Two bosons in a one-dimensional trap with a point barrier

Two identical bosons A of mass 1 move on a continuous line, each in a harmonic trap with ħ = ω = 1, at whose centre sits a fixed point barrier B. Pairs repel by gδ(x − x′), with g(AA) = 10 and g(AB) = 10. E is the lowest level of odd parity.

Bounds are rounded outwards (lower ones down, upper ones up). Gaps come from the printed numbers.

In mass-scaled coordinates this is a plane oscillator, where a pair of reduced mass μ makes a δ line of strength γ = g√μ: 10√(1/2) = 7.0711 for AA and 10√1 = 10.000 for AB. Each ordering fills a wedge of angle φ, with cos²φ = (1/2) × 1/1² = 1/2 (45.00°) for AAB and φ = 90° for ABA. Free levels are 2, 4, 4, 6, 6, 6, 8, 8, …, and hard cores on all three pairs give 1 + 180°/45.00° in AAB, so 2 ≤ E ≤ 5.

In the free state with (1, 0) quanta along and across AA, √π V = 7.0711 + 2 × 10.000 × 1/2 ≈ 17.071, so first order estimates 2 + 17.071/√π = 11.631, beyond even the hard-core value.

Weinstein weakens each line by letting it act on only n Hermite modes. With G their free resolvent, each negative eigenvalue of 1/γ + G(ε) is a level lifted above ε. Take ε = 3.62 and the mode x exp(−x²/2), which leaves 2.12 for the motion across. On one line G = Γ(−0.81)/2Γ(−0.31) = 0.7057. Between lines whose directions differ by θ, √π G = Σⱼ C(2j, j) 4⁻ʲ cos²ʲ⁻¹θ (cos²θ − 2j sin²θ)/(2j + 2 − ε):
AA and AB, θ = 45.00°: √(1/2) × [−1/1.62 − (1/4)/0.38 − (9/32)/2.38 − (25/128)/4.38 − (245/2048)/6.38 + …], so the whole series gives G = −0.5872
AB and the other AB, θ = 180° − 90.00°: G = 0 at a right angle.
On AA and the normalized sum of the AB modes (whose coupling to AA gains √2), 1/γ + G = [[0.1414 + 0.7057, −0.8304], [−0.8304, 0.1000 + 0.7057 + 0]], with eigenvalues −0.0043 and 1.66. Of one free level under 3.62, none can stay, so E ≥ 3.62. At 3.67, [[0.973, −0.878], [−0.878, 0.932]] lifts zero of one, too few.

Rayleigh–Ritz with polynomials in each wedge's polar coordinates gives upper bounds. Gaps are relative to the shift from 2, about 2.46.
n | trial functions | lower | upper | gap | time
1 | hard cores | 3.62 | 5.00 | 56% | 70 ms
2 | 12 | 4.44 | 4.65 | 8.5% | 90 ms
4 | 40 | 4.45846 | 4.45889 | 0.017% | 0.10 s
8 | 84 | 4.458824 | 4.458859 | 0.0014% | 90 ms
16 | 180 | 4.4588541 | 4.4588583 | 0.00017% | 0.20 s
32 | 288 | 4.45885750 | 4.45885822 | 2.9×10⁻⁵% | 0.53 s
So 4.45885750 ≤ E ≤ 4.45885822. Eight modes give 2.892 without AA (whose trial ⟨V⟩ is 0.296) and 2.850 without AB (whose trial ⟨V⟩ is 0.192).

The same methods enclose the other low levels of this symmetry.
level | free | bounds (lower at n = 8) | all cores hard
second | 4 | [4.906214, 4.906215] | 1 + 360°/90.00° ≈ 5.000 in ABA
third | 4 | [6.38237, 6.38259] | 3 + 180°/45.00° ≈ 7.000 in AAB
fourth | 6 | [6.892020, 6.892021] | 3 + 360°/90.00° ≈ 7.000 in ABA
fifth | 6 | [8.279626, 8.279636] | 5 + 180°/45.00° ≈ 9.000 in AAB
sixth | 6 | [8.31605, 8.31684] | 1 + 360°/45.00° ≈ 9.000 in AAB

Scaling all couplings:
g(AA), g(AB) | lower at n = 16 | upper
1, 1 | 2.7772900 | 2.7772939
5, 5 | 4.0310761 | 4.0310861
20, 20 | 4.7169756 | 4.7169769
100, 100 | 4.9418290 | 4.9418292